Quenched free energy of a disordered Widom–Rowlinson chain

Two species share an infinite chain, one particle to a site, and unlike ones may not be neighbours. A step adds a site, with weight u or v for a particle of the first or second species, or w if it is empty. Steps are independently of type A with (u, v) = (4, 1) or B with (u, v) = (1, 4), with probabilities 2/3 and 1/3, and w = 1 throughout. Bound γ = lim ⟨ln Z⟩/N = −βf per step.

Bounds are rounded outwards (lower ones down, upper ones up), as are the least and greatest ratios below. Gaps come from the printed numbers.

The state is the last site: empty, first or second species. From the old state (row) to the new (column), the transfer matrices are A = [1 4 1; 1 4 0; 1 0 1] and B = [1 1 4; 1 1 0; 1 0 4].

By Jensen, averaging Z itself bounds γ from above: (2/3)A + (1/3)B = [1 3 2; 1 3 0; 1 0 2] has the characteristic polynomial λ³ − 6λ² + 6λ + 6 and top eigenvalue 4.2618, so γ ≤ 1.4497. Multiplying each type's matrix by some c > 0 only adds ⟨ln c⟩ to γ, but can improve this annealed bound (Morita). Annealing shifts the types' frequencies to 0.755 and 0.245, and c = (3, 4) counters that. It gives [10 28 22; 10 28 0; 10 0 22]/3, with eigenvalue 13.8897, and subtracting (2/3) ln 3 + (1/3) ln 4 leaves γ ≤ 1.4367. Such weights on runs of 2, 3 and 4 steps give 1.4299, 1.42855 and 1.42822. From below, ln Z is convex in the entries' logarithms, so each entry may be replaced by its geometric mean: [1 2.5198 1.5874; 1 2.5198 0; 1 0 1.5874] has eigenvalue 3.7608, and γ ≥ 1.3246.

End the product of matrices with the column e = (4, 4, 1), which doesn't change γ. A step M after the k steps W multiplies Z by a weighted mean of the ratios of WMe's components to We's, whatever came earlier. So the mean logarithms of the least and greatest ratio bound γ.
k = 0: Ae = (21, 20, 5): 5 to 21/4; Be = (12, 8, 8): 2 to 8. So (2/3) ln 5 + (1/3) ln 2 ≤ γ ≤ (2/3) ln(21/4) + (1/3) ln 8, or 1.304 ≤ γ ≤ 1.799.
k = 1: AAe = (106, 101, 26): 106/21 to 26/5; ABe = (52, 44, 20): 11/5 to 4; BAe = (61, 41, 41): 61/12 to 41/8; BBe = (52, 20, 44): 5/2 to 11/2. So (4/9) ln(106/21) + (2/9) ln(11/5) + (2/9) ln(61/12) + (1/9) ln(5/2) ≤ γ ≤ (4/9) ln(26/5) + (2/9) ln 4 + (2/9) ln(41/8) + (1/9) ln(11/2), or 1.357 ≤ γ ≤ 1.594.
k = 2: AAAe = (536, 510, 132): 510/101 to 66/13; AABe = (248, 228, 72): 228/101 to 36/13; ABAe = (266, 225, 102): 51/10 to 133/26; ABBe = (176, 132, 96): 3 to 24/5; BAAe = (311, 207, 210): 207/41 to 210/41; BABe = (176, 96, 132): 96/41 to 132/41; BBAe = (266, 102, 225): 51/10 to 133/26; BBBe = (248, 72, 228): 18/5 to 57/11. So 1.394 ≤ γ ≤ 1.501.
k = 3: AAAAe = (2708, 2576, 668): 5.050 to 167/33; AAABe = (1232, 1160, 320): 116/51 to 80/33; AABAe = (1268, 1166, 368): 46/9 to 583/114; AABBe = (800, 704, 272): 176/57 to 34/9; ABAAe = (1349, 1139, 521): 5.062 to 521/102; ABABe = (692, 560, 308): 112/45 to 154/51; ABBAe = (899, 674, 491): 337/66 to 491/96; ABBBe = (764, 536, 476): 134/33 to 119/24; BAAAe = (1574, 1046, 1064): 5.053 to 76/15; BAABe = (764, 476, 536): 476/207 to 268/105; BABAe = (899, 491, 674): 337/66 to 491/96; BABBe = (692, 308, 560): 77/24 to 140/33; BBAAe = (1358, 518, 1151): 259/51 to 5.116; BBABe = (800, 272, 704): 8/3 to 704/225; BBBAe = (1268, 368, 1166): 46/9 to 583/114; BBBBe = (1232, 320, 1160): 40/9 to 290/57. The unrounded ratios give 1.411 ≤ γ ≤ 1.463.

Gaps are relative to the plain annealed bound's excess over the last row's midpoint, 0.0216.
k | sequences | γ ≥ | γ ≤ | gap | time
3 | 16 | 1.411 | 1.463 | 241% | <0.01 s
4 | 32 | 1.420 | 1.445 | 116% | <0.01 s
5 | 64 | 1.424 | 1.436 | 56% | <0.01 s
6 | 128 | 1.4263 | 1.4318 | 25% | <0.01 s
7 | 256 | 1.4272 | 1.4299 | 13% | <0.01 s
8 | 512 | 1.4277 | 1.4290 | 6.0% | <0.01 s
10 | 2,048 | 1.42801 | 1.42830 | 1.3% | 0.02 s
12 | 8,192 | 1.428089 | 1.428153 | 0.30% | 0.04 s
14 | 32,768 | 1.428105 | 1.428120 | 0.069% | 0.2 s
16 | 131,072 | 1.4281087 | 1.4281120 | 0.015% | 0.7 s
18 | 524,288 | 1.42810952 | 1.42811027 | 0.0035% | 3 s

The periodic chain ABA = [19 44 14; 14 40 9; 11 12 10] grows at 1.3718 per step, below γ. Long pure stretches, with eigenvalues 5.0514 and 5.0514, give 1.6197, above γ.